Chiral XY chain in the potential (1 − cos x)

An infinite classical chain has planar spins at angles xᵢ, and H = Σ [W(xᵢ₊₁ − xᵢ) + V(xᵢ)], with W(d) = 1 − cos(d − a) and V(x) = (1 − cos x). Bound the least energy per site, E₀, over all configurations and mean twists, for a = 45°, 70°, 80°, 105°, 140° and 170°.

Bounds are rounded outwards (lower ones down, upper ones up). Gaps come from the printed bounds.

Give the link from x to y the energy W(y − x) + (V(x) + V(y))/2 + u(y) − u(x). For any bounded u the last two terms telescope, so the cheapest link bounds E₀ from below. The symmetry (x, y) → (−y, −x) allows an odd u, so take u = Σ bₘ sin mx, with m = 1 to n. A linear program chooses the bₘ, and interval arithmetic on a refined grid, with a bound on the curvature between its points, proves each minimum. By periodicity only |y − x − a| ≤ π matters.

For a = 45°, the trial state, from a search of periodic ones, has every x = 0°. It gives E₀ ≤ 0.29290. With u = 0 a cheapest link runs from about −18° to 18°, and changes sin x by 0.62, which a chain cannot do on average. Percentages are relative to the upper bound.

n | bₘ | lower bound | gap
0 | – | 0.0612 | 79%
1 | 0.7 | 0.29286 | 0.014%

For a = 70°, the trial state has every x = 0°. It gives E₀ ≤ 0.65798, while states with mean steps of 51.4° and 60° lie 15% and 18% higher (such comparisons use unrounded energies, and omit rivals with periods over 7 sites, which can lie closer or slightly lower). With u = 0 a cheapest link runs from about −28° to 28°, and changes sin x by 0.94.

n | bₘ | lower bound | gap
0 | – | 0.146 | 78%
1 | 0.71 | 0.6187 | 6.0%
2 | 0.7687, 0.0843 | 0.65797 | 0.0015%

For a = 80°, the trial state takes x = 10.1°, 40.3°, 113.5°, 246.5°, 319.7°, 349.9°, 360° and repeats 360° further on, a mean step of 51.4°. It gives E₀ ≤ 0.81960, while states with mean steps of 60° and 0° lie 0.031% and 0.82% higher. With u = 0 a cheapest link runs from about −32° to 32°, and changes sin x by 1.1.

n | bₘ | lower bound | gap
0 | – | 0.190 | 77%
1 | 0.596 | 0.697 | 15%
2 | 0.622, 0.099 | 0.7983 | 2.6%
3 | 0.6179, 0.0912, 0.0204 | 0.81004 | 1.2%
5 | not listed | 0.81736 | 0.27%
8 | not listed | 0.81909 | 0.062%

For a = 105°, the trial state takes x = 0°, 84.4°, 229.4°, 327.8°, 392.2°, 490.6°, 635.6° and repeats 720° further on, a mean step of 102.9°. It gives E₀ ≤ 0.89483, while states with mean steps of 90° and 120° lie 0.53% and 3.5% higher. With u = 0 a cheapest link runs from about −43° to 43°, and changes sin x by 1.4. A step is skipped if the linear program's unrounded optimum gains under 0.1% on the step before.

n | bₘ | lower bound | gap
0 | – | 0.323 | 64%
1 | 0.38 | 0.7972 | 11%
2 | 0.3714, 0.0541 | 0.88756 | 0.81%
3 | – | gains under 0.1% | –
5 | not listed | 0.89107 | 0.42%
8 | not listed | 0.89358 | 0.14%

For a = 140°, the trial state takes x = 14.7°, 140.3°, 303.2°, 416.8°, 579.7°, 705.3°, 815.2°, 984.8° and repeats 1080° further on, a mean step of 135°. It gives E₀ ≤ 0.92692, while states with mean steps of 144° and 154.3° lie 0.042% and 2.9% higher. With u = 0 a cheapest link runs from about −58° to 58°, and changes sin x by 1.7.

n | bₘ | lower bound | gap
0 | – | 0.556 | 40%
1 | 0.18 | 0.8552 | 7.7%
2 | 0.163, 0.047 | 0.9060 | 2.3%
3 | 0.1737, 0.0455, 0.0167 | 0.91746 | 1.0%
5 | not listed | 0.92414 | 0.30%
8 | – | gains under 0.1% | –

For a = 170°, the trial state takes x = −75.3°, 75.3° and repeats 360° further on, a mean step of 180°. It gives E₀ ≤ 0.88827, while states with mean steps of 154.3° and 144° lie 8.4% and 15% higher. With u = 0 a cheapest link runs from about −71° to 71°, and changes sin x by 1.9.

n | bₘ | lower bound | gap
0 | – | 0.7914 | 11%
1 | 0.044 | 0.8735 | 1.7%
2 | 0.0123, 0.0628 | 0.88695 | 0.15%

The lower bounds took 6 s.